Pairing of 18 active electrons in levels of a periodic 6×6 tight-binding lattice: quasi-spin bounds

The model keeps four levels at ε = 0, 1, 2, 3 (in model units), with room for Ω = 1, 4, 4, 4 time-reversed pairs. All 18 electrons are paired (seniority 0). With p_j pairs in level j, and S₊ = Σ S_j₊ creating a pair in any state,
H = 2 p₂ + 4 p₃ + 6 p₄ − G S₊S₋, G = 0.25.
Bound the lowest energy E in this sector.

Bounds are rounded outwards (lower ones down, upper ones up), and the terms that go into them to the safe side. Gaps come from the printed numbers, unless stated otherwise.

The levels are quasi-spins 1/2, 2, 2, 2, with S_j₊S_j₋ = p_j(Ω_j − p_j + 1). The Fermi sea p = (1, 4, 4, 0) gives E ≤ 24 − 0.25·(1·1 + 4·1 + 4·1) = 21.75. The total quasi-spin is ≤ 13/2, so its Casimir gives S₊S₋ ≤ 9·5 = 45 and E ≥ 24 − 0.25·45 = 12.75. The state φ that attains 45 fills each level to 9/13, and has energy (9/13)·48 − 11.25 ≤ 21.981.

Pair vibrations (RPA). Close the lowest three levels, with nine pairs and energy 24. Let b = S_j₋/√Ω_j above and S_j₊/√Ω_j below. Then b†b is at most the number of excitations and [b, b†] ≤ 1, so Bogoliubov's sum of squares for true bosons, if stable, still bounds H from below. Give the bosons the coupling 0.1, and bound the other 0.15 of G by the Casimir. The modes solve
1/z + 4/(z − 2) + 4/(z − 4) + 4/(6 − z) = 1/0.1.
At z = 4.7928 the left side is at most 0.20865 + 1.43226 + 5.04541 + 3.31346 < 1/0.1, so this chemical potential is stable, and the roots below that are ≤ 0.0805, 2.3662 and 4.7928. Their shifts from the closed levels give the zero-point energy, so E ≥ 24 − (0.0805 − 0) − (2.3662 − 2) − (4.7928 − 4) − 0.15·45 ≥ 16.010.

Cauchy–Schwarz. Here the hole ordering S₊S₋ = S₋S₊ + 5 does better. With weights w = 0.042, 0.25, 0.318, 0.39 of sum 1, S₋S₊ ≤ Σ S_j₋S_j₊/w_j, so H ≥ Σ f_j(p_j) − 1.25 with convex f_j:
f₁ = −(0.25/0.042)(p + 1)(1 − p), increments 5.952
f₂ = 2 p − (0.25/0.25)(p + 1)(4 − p), increments 0, 2.000, 4.000, 6.000
f₃ = 4 p − (0.25/0.318)(p + 1)(4 − p), increments 2.428, 4.000, 5.572, 7.145
f₄ = 6 p − (0.25/0.39)(p + 1)(4 − p), increments 4.718, 6.000, 7.282, 8.564
The 9 smallest increments end at 6.000 (next: 6.000) and give p = (1, 4, 3, 1), so E ≥ 0 + 8 + 8.8553 + 2.1538 − 1.25 ≥ 17.759.

Two-level pieces. Write H as a sum of three pieces, each with one step of the spectrum and a share of G, so that E is at least the sum of their minima. With q pairs above level k, a piece is tridiagonal in q, for two quasi-spins that Perron–Frobenius makes maximal.
k | piece | quasi-spins | q | lowest ≥
1 | 2 q − 0.0025 S₊S₋ | 1/2, 6 | 8 to 9 | 15.8973
2 | 2 q − 0.0925 S₊S₋ | 5/2, 4 | 4 to 8 | 5.2319
3 | 2 q − 0.155 S₊S₋ | 9/2, 2 | 0 to 4 | −2.8839
Piece 1 has diagonal (15.8975, 17.91) and off-diagonal −0.0025·(6). Shifted by −15.8973, its pivots are 0.000200, 0.89 > 0.
Piece 2 has diagonal (5.6875, 7.41, 9.5025, 11.965, 14.7975) and off-diagonal −0.0925·(10, 12, √126, 8). Shifted by −5.2319, its pivots are 0.456, 0.300, 0.165, 0.188, 6.7 > 0.
Piece 3 has diagonal (−1.395, −1.1, −0.185, 1.35, 3.505) and off-diagonal −0.155·(6, √96, √126, √96). Shifted by 2.8839, its pivots are 1.49, 1.20, 0.782, 0.361, 0.0063 > 0.
Summing all three, E ≥ 18.245.

Barta. No off-diagonal element of H is positive, so E is at least the least local energy Hψ/ψ of any ψ > 0. With the amplitude Π x_j^p_j on each placement of the 9 pairs, Hψ/ψ = Σ 2ε_j p_j − G[9 + (Σ p_j/x_j)(Σ (Ω_j − p_j) x_j)]. For x = 1, 0.739, 0.487, 0.234, the five lowest of the 25 fillings p and the highest are
(1, 4, 0, 4): 32 − 0.25·(9 + 23.5068·1.948) ≥ 18.302
(0, 1, 4, 4): 42 − 0.25·(9 + 26.6608·3.217) ≥ 18.308
(1, 0, 4, 4): 40 − 0.25·(9 + 26.3076·2.956) ≥ 18.308
(1, 4, 4, 0): 24 − 0.25·(9 + 14.6263·0.936) ≥ 18.327
(1, 3, 1, 4): 34 − 0.25·(9 + 24.207·2.2) ≥ 18.436
(0, 3, 4, 2): 34 − 0.25·(9 + 20.8202·2.207) ≥ 20.262
So E ≥ 18.302.

The projected BCS state (S₁₊ + 0.69 S₂₊ + 0.4 S₃₊ + 0.19 S₄₊)⁹|0⟩/9! has a squared norm of about 0.000361, the t⁹ coefficient of (1 + t) (1 + 0.4761 t)⁴ (1 + 0.16 t)⁴ (1 + 0.0361 t)⁴. It has ⟨p⟩ ≈ 0.953, 3.62, 3.00, 1.43 and, from unrounded values, Σ 2ε_j⟨p_j⟩ ≤ 27.80377 and ⟨S₊S₋⟩ ≥ 35.11512, so E ≤ 27.80377 − 0.25·35.11512 ≤ 19.0250. Barta's least and greatest local energies Hψ/ψ for a converged ψ > 0 (25 components, 10 ms) give 19.0133 ≤ E ≤ 19.0134, with ⟨p⟩ ≈ 0.954, 3.63, 3.03, 1.39. That upper bound is a gain of 2.7366 on the sea, of which this projected state misses 0.42%.

The column G = 0.25 gives the gap from each lower bound above to 19.0134, as a share of that gain. The other two use their own gains, and retuned, unrounded bounds.
method | G = 0.0625 | G = 0.25 | G = 1 | time
Casimir | 3293% | 229% | 31% | <1 ms
bosons | 11% | 110% | 19% | 60 ms
Cauchy–Schwarz | 1.2% | 46% | 28% | 30 ms
two-level pieces | 65% | 28% | 1.6% | 20 ms
Barta | 223% | 26% | 0.89% | 10 ms